Mean-field theory and entanglement in the XY model in a field on a tree of five sites

Each site has a spin ½ with Pauli matrices X, Y, Z, and a string is a product of these. Is the lowest energy of a product of single-site states also a lower bound on the lowest eigenvalue E₀?
  (a) H = −X₁X₂ − X₂X₃ − 2X₂X₄ − 3X₄X₅ − Y₁Y₂ − Y₂Y₃ − Y₂Y₄ − 2Y₄Y₅ − X₁ − X₂ − X₃ − X₄ − X₅
  (b) H = −3X₁X₂ − 3X₂X₃ − 2X₂X₄ − 3X₄X₅ + Y₁Y₂ + Y₂Y₃ + Y₂Y₄ − 3Y₄Y₅ − X₁ − 4X₂ − X₃ − X₄ − X₅

Bounds are rounded outwards (lower ones down, upper ones up). Percentages come from the rounded numbers as printed.

(a) Such a product, with Bloch vectors (xᵢ, yᵢ, zᵢ), has the energy E = −x₁x₂ − x₂x₃ − 2x₂x₄ − 3x₄x₅ − y₁y₂ − y₂y₃ − y₂y₄ − 2y₄y₅ − x₁ − x₂ − x₃ − x₄ − x₅. Each vector has length at most 1, so with one Lagrange multiplier for each site,
  L = 2(x₁² + y₁²) + 5(x₂² + y₂²) + 2(x₃² + y₃²) + 6(x₄² + y₄²) + 4(x₅² + y₅²) ≤ 19,
and completing the squares gives
  2E + L + 5 = (1/2)(2y₁ − y₂)² + (1/2)(−y₂ + 2y₃)² + (−y₄ + 2y₅)² + (1/4)(4y₂ − y₄)² + (19/4)y₄² + (1/2)(2x₁ − x₂ − 1)² + (1/2)(−x₂ + 2x₃ − 1)² + (2x₂ − x₄ − 1)² + (1/4)(−3x₄ + 4x₅ − 1)² + (11/4)(x₄ − 1)².
So every product of single-site states, and every mixture of them, has E ≥ −(19 + 5)/2 = −12.

Now allow entanglement, and start from the state with X₁ = X₂ = X₃ = X₄ = X₅ = 1. With c = cos θ and s = sin θ, U = exp(iθG/2) has U†PU = cP + i·sPG if P anticommutes with G. Apply U in turn for
  G = Z₄Y₅, c₁ = 15/17, s₁ = −8/17
  G = Z₂Y₃, c₂ = 40/41, s₂ = −9/41
  G = Z₁Y₂, c₃ = 40/41, s₃ = −9/41
Only products of the fixed strings have nonzero means in the starting state, so ⟨X₁X₂⟩ = ⟨X₃⟩ = c₂ = 40/41, ⟨X₂X₃⟩ = ⟨X₁⟩ = c₃ = 40/41, ⟨X₂X₄⟩ = c₁c₂c₃ = 24000/28577, ⟨X₄X₅⟩ = 1, ⟨Y₁Y₂⟩ = −s₃ = 9/41, ⟨Y₂Y₃⟩ = −s₂ = 9/41, ⟨Y₂Y₄⟩ = 0, ⟨Y₄Y₅⟩ = −s₁ = 8/17, ⟨X₂⟩ = c₂c₃ = 1600/1681, ⟨X₄⟩ = ⟨X₅⟩ = c₁ = 15/17. This gives ⟨H⟩ = −40/41 − 40/41 − 2·(24000/28577) − 3 − 9/41 − 9/41 − 2·(8/17) − 40/41 − 1600/1681 − 40/41 − 15/17 − 15/17 ≤ −12.6788. That is 5.7% deeper than the bound on products. So mean-field theory gives no lower bound, and every ground state is entangled.

On any set of mutually anticommuting strings P, Σ⟨P⟩² ≤ 1, because the operator Σ⟨P⟩P has the mean Σ⟨P⟩² and squares to that same number. These inequalities can be added with weights. The weighted sets
  2 × {Y₁Y₂, X₁}
  1 × {Y₁Y₂, X₂}
  2 × {X₂X₃, Y₁Y₂}
  2 × {X₁X₂, Y₂Y₃}
  1 × {Y₂Y₃, X₂}
  2 × {Y₂Y₃, X₃}
  6 × {X₄X₅, Y₂Y₄}
  4 × {X₂X₄, Y₄Y₅}
  2 × {Y₄Y₅, X₄}
  2 × {Y₄Y₅, X₅}
add up to 2⟨X₁X₂⟩² + 2⟨X₂X₃⟩² + 4⟨X₂X₄⟩² + 6⟨X₄X₅⟩² + 5⟨Y₁Y₂⟩² + 5⟨Y₂Y₃⟩² + 6⟨Y₂Y₄⟩² + 8⟨Y₄Y₅⟩² + 2⟨X₁⟩² + 2⟨X₂⟩² + 2⟨X₃⟩² + 2⟨X₄⟩² + 2⟨X₅⟩² ≤ 24. By Cauchy–Schwarz, with each squared coupling divided by its coefficient in that sum,
  ⟨H⟩² ≤ 24·(1/2 + 1/2 + 4/4 + 9/6 + 1/5 + 1/5 + 1/6 + 4/8 + 1/2 + 1/2 + 1/2 + 1/2 + 1/2) = 848/5,
so all states have ⟨H⟩ ≥ −13.0231.

Hence −13.0231 ≤ E₀ ≤ −12.6788, a gap of 2.7% of the trial energy's depth below the spectrum's mean (at 0). Numerically (uncertified) E₀ ≈ −12.7622, so the lower bound has 76% of the slack.

(b) Here E = −3x₁x₂ − 3x₂x₃ − 2x₂x₄ − 3x₄x₅ + y₁y₂ + y₂y₃ + y₂y₄ − 3y₄y₅ − x₁ − 4x₂ − x₃ − x₄ − x₅. With
  L = 4(x₁² + y₁²) + 12(x₂² + y₂²) + 4(x₃² + y₃²) + 6(x₄² + y₄²) + 4(x₅² + y₅²) ≤ 30,
we have
  2E + L + 8 = (1/4)(4y₁ + y₂)² + (1/4)(y₂ + 4y₃)² + (1/4)(−3y₄ + 4y₅)² + (1/60)(4y₂ + 15y₄)² + (337/30)y₂² + (1/4)(4x₁ − 3x₂ − 1)² + (1/4)(−3x₂ + 4x₃ − 1)² + (1/4)(−3x₄ + 4x₅ − 1)² + (1/30)(15x₂ − 4x₄ − 11)² + (193/60)(x₄ − 1)².
So every product of single-site states has E ≥ −(30 + 8)/2 = −19.

Now allow entanglement, and take these blocks side by side (unnormalized, with Z = 1 on ↑):
  5|↑↑↑⟩ + 5|↑↑↓⟩ + 4|↑↓↑⟩ + 5|↑↓↓⟩ + 5|↓↑↑⟩ + 4|↓↑↓⟩ + 5|↓↓↑⟩ + 5|↓↓↓⟩ on sites 1, 2 and 3, with ⟨X₁⟩ = ⟨X₂⟩ = ⟨X₃⟩ = ⟨X₁X₂⟩ = ⟨X₂X₃⟩ = 90/91, ⟨Y₂⟩ = 0, ⟨Y₁Y₂⟩ = ⟨Y₂Y₃⟩ = −10/91
  |↑↑⟩ + 2|↑↓⟩ + 2|↓↑⟩ + |↓↓⟩ on sites 4 and 5, with ⟨X₄⟩ = ⟨X₅⟩ = 4/5, ⟨Y₄⟩ = 0, ⟨X₄X₅⟩ = 1, ⟨Y₄Y₅⟩ = 3/5
A term's mean is the product of its parts' means in the blocks. This gives ⟨H⟩ = −3·(90/91) − 3·(90/91) − 2·(90/91)·(4/5) − 3 − 10/91 − 10/91 − 3·(3/5) − 90/91 − 4·(90/91) − 90/91 − 4/5 − 4/5 = −9132/455 ≤ −20.0703. That is 5.6% deeper than the bound on products, so the ground state is entangled.

The weighted sets
  2 × {Y₁Y₂, X₁}
  5 × {Y₁Y₂, X₂}
  2 × {X₂X₃, Y₁Y₂}
  5 × {X₁X₂, Y₂Y₃}
  2 × {Y₂Y₃, X₂}
  2 × {Y₂Y₃, X₃}
  3 × {X₂X₃, Y₂Y₄}
  5 × {X₄X₅, Y₂Y₄}
  4 × {X₂X₄, Y₄Y₅}
  2 × {Y₄Y₅, X₄}
  2 × {Y₄Y₅, X₅}
add up to 5⟨X₁X₂⟩² + 5⟨X₂X₃⟩² + 4⟨X₂X₄⟩² + 5⟨X₄X₅⟩² + 9⟨Y₁Y₂⟩² + 9⟨Y₂Y₃⟩² + 8⟨Y₂Y₄⟩² + 8⟨Y₄Y₅⟩² + 2⟨X₁⟩² + 7⟨X₂⟩² + 2⟨X₃⟩² + 2⟨X₄⟩² + 2⟨X₅⟩² ≤ 34. By Cauchy–Schwarz,
  ⟨H⟩² ≤ 34·(9/5 + 9/5 + 4/4 + 9/5 + 1/9 + 1/9 + 1/8 + 9/8 + 1/2 + 16/7 + 1/2 + 1/2 + 1/2) = 260423/630,
so all states have ⟨H⟩ ≥ −20.3315.

Hence −20.3315 ≤ E₀ ≤ −20.0703, a gap of 1.3% of the trial energy's depth below the spectrum's mean (at 0). Numerically E₀ ≈ −20.1425, so the lower bound has 72% of the slack.